Is there a complete gap above band 3 of a square lattice with plane group p4mm?

An atom in the infinite continuum has H = −∇² + V with

V = −2.5 (cos x + cos y) − 2 (cos 3x cos y + cos x cos 3y).

Lengths are in units of a/2π and energies of (2πħ/a)²/2m, for a square of side a. Reciprocal vectors G = (h, j) have integer entries, and |G|² = h² + j². Bound Δ = min E₄(k) − max E₃(k), over the whole Brillouin zone of the primitive cell.

Bounds are rounded outwards (lower ones down, upper ones up), and squared distances are rounded up. Percentages and bounds on Δ come from the printed numbers, unless marked “before rounding” or “by slope”.

Term by term, V ≥ v = −(2.5×2 + 2×2) = −9. Treated as separate oscillators (uncertified), the wells give no gap above band 3, to the digits shown.

well at (in units of π) | per primitive cell | V | curvatures κ | quanta √(2κ) | lowest level
(0, 0) | 1 | −9.00 | 22.5, 22.5 | 6.71, 6.71 | −2.29
(0.17, 0.62) | 8 | −2.81 | 2.18, 14.7 | 2.09, 5.42 | 0.95
(1, 1) | 1 | 1.00 | 17.5, 17.5 | 5.92, 5.92 | 6.92

Symmetry and time reversal leave 1/8 of the zone, a triangle with corners Γ = (0, 0), X = (1/2, 0) and M = (1/2, 1/2), where |k|² ≤ 1/2. Plane waves up to a cutoff give upper bounds. On the rest H(k) ≥ d(G) = (|G| − |k|max)² − 9. If every d exceeds 0.2, subtracting Σ V|G⟩⟨G|V/(d − 0.2) over them (Schur) gives a lower matrix, whose levels below 0.2 are lower bounds at every k. Where a coarse search puts the edges, the two matrices give:

G² up to | waves | least d | E₃ at X | E₄ at Γ
2 | 9 | (√4 − 0.707)² − 9 ≈ −7.3 | ≤ −0.243, no lower bound | ≤ 1.001, no lower bound
5 | 21 | (√8 − 0.707)² − 9 ≈ −4.5 | ≤ −0.531, no lower bound | ≤ 0.059, no lower bound
13 | 45 | (√16 − 0.707)² − 9 ≈ 1.8 | [−0.997, −0.587] | [−0.384, −0.131]
29 | 97 | (√32 − 0.707)² − 9 ≈ 15.5 | [−0.6536, −0.6522] | [−0.1792, −0.1771]
53 | 177 | (√58 − 0.707)² − 9 ≈ 38.7 | [−0.653006, −0.652985] | [−0.178242, −0.178221]

With 177 waves, the symmetry points and corners show that Δ ≤ −0.178 + 0.654 = 0.476:

k | levels for V = 0 | lower bands, roughly | E₃ | E₄
Γ | 0, 1 (×4) | −3.66, −0.66 | [−0.658, −0.657] | [−0.179, −0.178]
X | 1/4 (×2), 5/4 (×4) | −3.66, −0.77 | [−0.654, −0.652] | [−0.085, −0.084]
M | 1/2 (×4) | −3.66, −0.76 | [−0.764, −0.763] | [0.134, 0.135]

In between, use that H(k) − |k|² is affine in k. Cut the domain into six cells and freeze the three lowest states of each centre. Their top Ritz value is at least E₃ and convex in k, so the corners prove E₃ ≤ −0.602:

corners | top Ritz value there
Γ, (1/4, 0), (1/8, 1/8) | −0.611, −0.634, −0.657
(1/8, 1/8), (1/4, 0), (1/4, 1/4) | −0.663, −0.609, −0.682
(1/4, 0), X, (1/4, 1/4) | −0.627, −0.602, −0.641
(1/4, 1/4), (3/8, 1/8), (1/2, 1/4) | −0.693, −0.660, −0.696
(1/4, 1/4), (1/2, 1/4), M | −0.672, −0.699, −0.717
(3/8, 1/8), X, (1/2, 1/4) | −0.666, −0.606, −0.680

For E₄, cut the domain afresh, and in each cell add to the lower matrix a large multiple of the projector on the centre's three lowest states. That has rank three, so the least eigenvalue μ is still at most E₄. For any point c, μ − |k − c|² is concave in k, so its least value at the corners bounds the whole cell. With rounded entries this gives E₄ ≥ −0.192:

corners | μ there | c | squared distance to c | least difference
Γ, (1/8, 0), (1/8, 1/8) | −0.192, −0.162, −0.145 | Γ | 0, 0.016, 0.032 | −0.192
(1/8, 0), (1/4, 0), (1/8, 1/8) | −0.162, −0.126, −0.145 | (1/8, 0) | 0, 0.016, 0.016 | −0.162
(1/8, 1/8), (1/4, 0), (1/4, 1/4) | −0.139, −0.150, −0.042 | (0.21, 0.04) | 0.015, 0.004, 0.046 | −0.154
(1/4, 0), X, (1/4, 1/4) | −0.135, −0.105, −0.062 | (0.31, 0) | 0.004, 0.037, 0.067 | −0.142
(1/4, 1/4), X, (1/2, 1/4) | −0.044, −0.145, 0.026 | (0.48, 0.02) | 0.106, 0.001, 0.054 | −0.150
(1/4, 1/4), (1/2, 1/4), M | −0.042, 0.029, 0.121 | (1/4, 1/4) | 0, 0.063, 0.125 | −0.042

Conversely, E₃ ≥ −0.653006 at X and E₄ ≤ −0.178221 at Γ, so Δ ≤ 0.474785. The slack is the distance to that, as a share of its size. Now bisect the worst cell repeatedly, each half keeping its parent's bound if that is better. Here the corner values and distances aren't rounded. For comparison, the last column uses only that √(E + 9) has slope at most 1 in k, with at least as many cells.

cells | max E₃ ≤ | min E₄ ≥ | Δ ≥ | slack | time | Δ ≥, by slope
1 + 1 | −0.417 | −0.321 | 0.096 | 80% | 21 ms | −3.734
6 + 6 | −0.602 | −0.192 | 0.410 | 14% | 0.1 s | −1.531
24 + 24 | −0.6445 | −0.1783 | 0.4662 | 1.8% | 0.6 s | −0.460
100 + 24 | −0.652939 | −0.178242 | 0.474697 | 0.019% | 1.1 s | 0.079

So 0.474697 ≤ Δ ≤ 0.474785, and the gap is complete. Before rounding, the cutoff's uncertainty in the two levels behind the upper bound makes up 46% of this interval. Discarding the cells whose bounds rule them out puts the maximum within 0.08 of X and the minimum within 0.0079 of Γ, up to symmetry, so the gap is indirect.

The same proof at other depths gives:

V scaled by | max E₃ | min E₄ | Δ
0.25 | [0.881, 0.882] | [0.903, 0.904] | [0.021, 0.023]
0.5 | [0.429, 0.430] | [0.626, 0.627] | [0.196, 0.198]
0.75 | [−0.084, −0.083] | [0.253, 0.254] | [0.336, 0.338]
1 | [−0.653006, −0.652939] | [−0.178242, −0.178221] | [0.474697, 0.474785]